Lehmann's bounds on two ³B₂ levels of He₃⁴⁺ (isosceles triangle with apex angle 90°, R = 2 bohr)

Two electrons move in the continuum around fixed nuclei: He(1) and He(3) are each a distance R from He(2), at an angle of 90°, where R = 2. In atomic units Ĥ = h₁ + h₂ + 1/r₁₂, with h = −∇²/2 − 2/r_He(1) − 2/r_He(2) − 2/r_He(3). Energies omit the nuclear repulsion, 2·4/2 + 4/2.828 ≈ 5.414. The point group is C2v, with He(1) at (0, 1.41, −0.47), He(2) at (0, 0, 0.94) and He(3) at (0, −1.41, −0.47). In the sector ³B₂ (transforming like y), the levels are E₀ ≤ E₁ ≤ …, with each multiplet counted once. Enclose the lowest few together.

Energy bounds are rounded outwards (lower ones and ρ down, upper ones up), and certified gaps are rounded up. The height above E₀ and its percentage come from the printed bounds.

The states of h below −1.43 are counted by the eigenvalues above 1 of its Birman–Schwinger kernel. Expanding that in 1518 Sturmians, with a bound on the rest, shows that eigenvalue number 13 is at most 0.962, so there are only 12: 6×a₁ + 3×b₂ + 2×b₁ + a₂. Gaussian orbitals |i⟩ approximate those, and 3×b₂ + 2×b₁ + 4×a₁ + a₂ more allow for correlation. Bounds on their residuals prove h ≥ Σ eᵢ|i⟩⟨i| − 1.43(1 − P), where P projects on all 22. These are the main ones used below, with their radius about the centre of charge, their mean inverse distance from each kind of centre (which shows where they sit) and their e:

orbital | √⟨r²⟩ | ⟨1/r_He(1)⟩ | ⟨1/r_He(2)⟩ | e
1a₁ | 1.25 | 0.71 | 1.51 | −4.169
1b₂ | 1.63 | 1.21 | 0.53 | −3.677
2a₁ | 1.55 | 0.99 | 1.12 | −3.545
3a₁ | 1.8 | 0.65 | 0.58 | −2.185
2b₂ | 2.0 | 0.55 | 0.68 | −1.994
4a₁ | 2.5 | 0.45 | 0.51 | −1.821
3b₂ | 3.1 | 0.47 | 0.37 | −1.567

Without repulsion a configuration has its bare energy, the sum of its e. A state with an electron outside P is only known to lie above −4.169 − 1.43 = −5.599, a ceiling on every bound from these orbitals. Bazley's projection restores part of the repulsion: by Cauchy–Schwarz, 1/r₁₂ is at least the operator that is (Q r₁₂ Q)⁻¹ on a set Q of configurations and 0 elsewhere, so that replacement lowers every level.

Alone in Q, a configuration is lifted by 1/⟨r₁₂⟩, which is less than its true ⟨1/r₁₂⟩, while the others stay at their bare energies. The lowest few are:

sector | configuration | bare | ⟨r₁₂⟩ | bare + 1/⟨r₁₂⟩ | ⟨1/r₁₂⟩
³B₂ | 1a₁ 1b₂ | −4.169 − 3.677 = −7.846 | 2.288 | −7.41 | 0.484
³B₂ | 1b₂ 2a₁ | −3.677 − 3.545 = −7.222 | 2.601 | −6.84 | 0.424
³B₂ | 1a₁ 2b₂ | −4.169 − 1.994 = −6.163 | 2.140 | −5.70 | 0.554
³B₂ | 1b₂ 3a₁ | −3.677 − 2.185 = −5.862 | 2.316 | −5.43 | 0.533
³B₂ | 1a₁ 3b₂ | −4.169 − 1.567 = −5.736 | 3.165 | −5.42 | 0.373
³B₂ | 2a₁ 2b₂ | −3.545 − 1.994 = −5.539 | 2.415 | −5.12 | 0.510
³B₂ | 1b₂ 4a₁ | −3.677 − 1.821 = −5.498 | 2.822 | −5.14 | 0.413

That projection supplies a ρ ≤ Eₙ. Take the lowest n Ritz functions ψ of K correlated Gaussians, with upper bounds λ and residuals r = (Ĥ − λ)ψ. If their matrix of (Ĥ − x)(Ĥ − ρ) has k negative eigenvalues, then at least k levels lie between x and ρ, so Eₙ₋ₖ > x. That is Lehmann's bound. Even with half its kinetic energy, h is certified to stay above −6.8. So with T the electrons' kinetic energy and any s > 0, Ĥ + c ≥ (T + s)/2 for c = 13.6 + s/2. Dividing the product by Ĥ + c gives a weighted bound, in which (ρ + c)μ takes the place of ‖r‖² when x is near λ, for a certified μ ≥ 2⟨r|(T + s)⁻¹|r⟩. For comparison, "one by one" estimates the gap from applying that to single functions from the top down, each taking as its ρ the better of the result for the level above and Bazley's bound on it.

³B₂ has 10·6 (a₁⊗b₂) + 4·2 (b₁⊗a₂) = 68 configurations. With Q made from the lowest orbitals:

orbitals | size of Q | E₀ ≥ | E₁ ≥ | E₂ ≥
2 | 1 | −7.409 | −7.222 | −6.163
3 | 2 | −7.407 | −6.826 | −6.163
6 | 6 | −7.396 | −6.821 | −5.736
9 | 11 | −7.394 | −6.820 | −5.736
12 | 20 | −7.390 | −6.813 | −5.689
17 | 43 | −7.386 | −6.809 | −5.673
22 | 68 | −7.381 | −6.802 | −5.669

Take n = 2, ρ = −5.669, s = 5 and c = 16.1. In brackets is each Ritz value's gap to its weighted lower bound, with both rounded outwards:

K | λ₀ | λ₁ | seconds
8 | −7.337 (0.367) | −6.750 (0.643) | 0.3
16 | −7.367 (0.093) | −6.787 (0.158) | 0.8
32 | −7.3743 (0.0177) | −6.7953 (0.0338) | 2.0
64 | −7.3755 (0.0022) | −6.7969 (0.0039) | 6.5
128 | −7.37565 (0.00031) | −6.79707 (0.00054) | 19
256 | −7.375674 (0.000031) | −6.797095 (0.000058) | 66

At K = 256, the certified gaps compare with the estimates from the matrix's diagonal alone:

level | ‖r‖²/(ρ − λ) | unweighted gap | μ(ρ + c)/(ρ − λ) | weighted gap | one by one
E₀ | 0.145/1.706674 ≈ 0.085 | 0.086 | 4.93×10⁻⁶·10.431/1.706674 ≈ 3.0×10⁻⁵ | 0.000031 | 7.9×10⁻⁵
E₁ | 0.177/1.128095 ≈ 0.16 | 0.16 | 6.19×10⁻⁶·10.431/1.128095 ≈ 5.7×10⁻⁵ | 0.000058 | 5.7×10⁻⁵

level | leading configurations (uncertified) | best enclosure | height above E₀
E₀ | 1a₁ 1b₂ 98% | [−7.375705, −7.375674] | —
E₁ | 1b₂ 2a₁ 98% | [−6.797153, −6.797095] | [0.578521, 0.578610] (±0.0077%)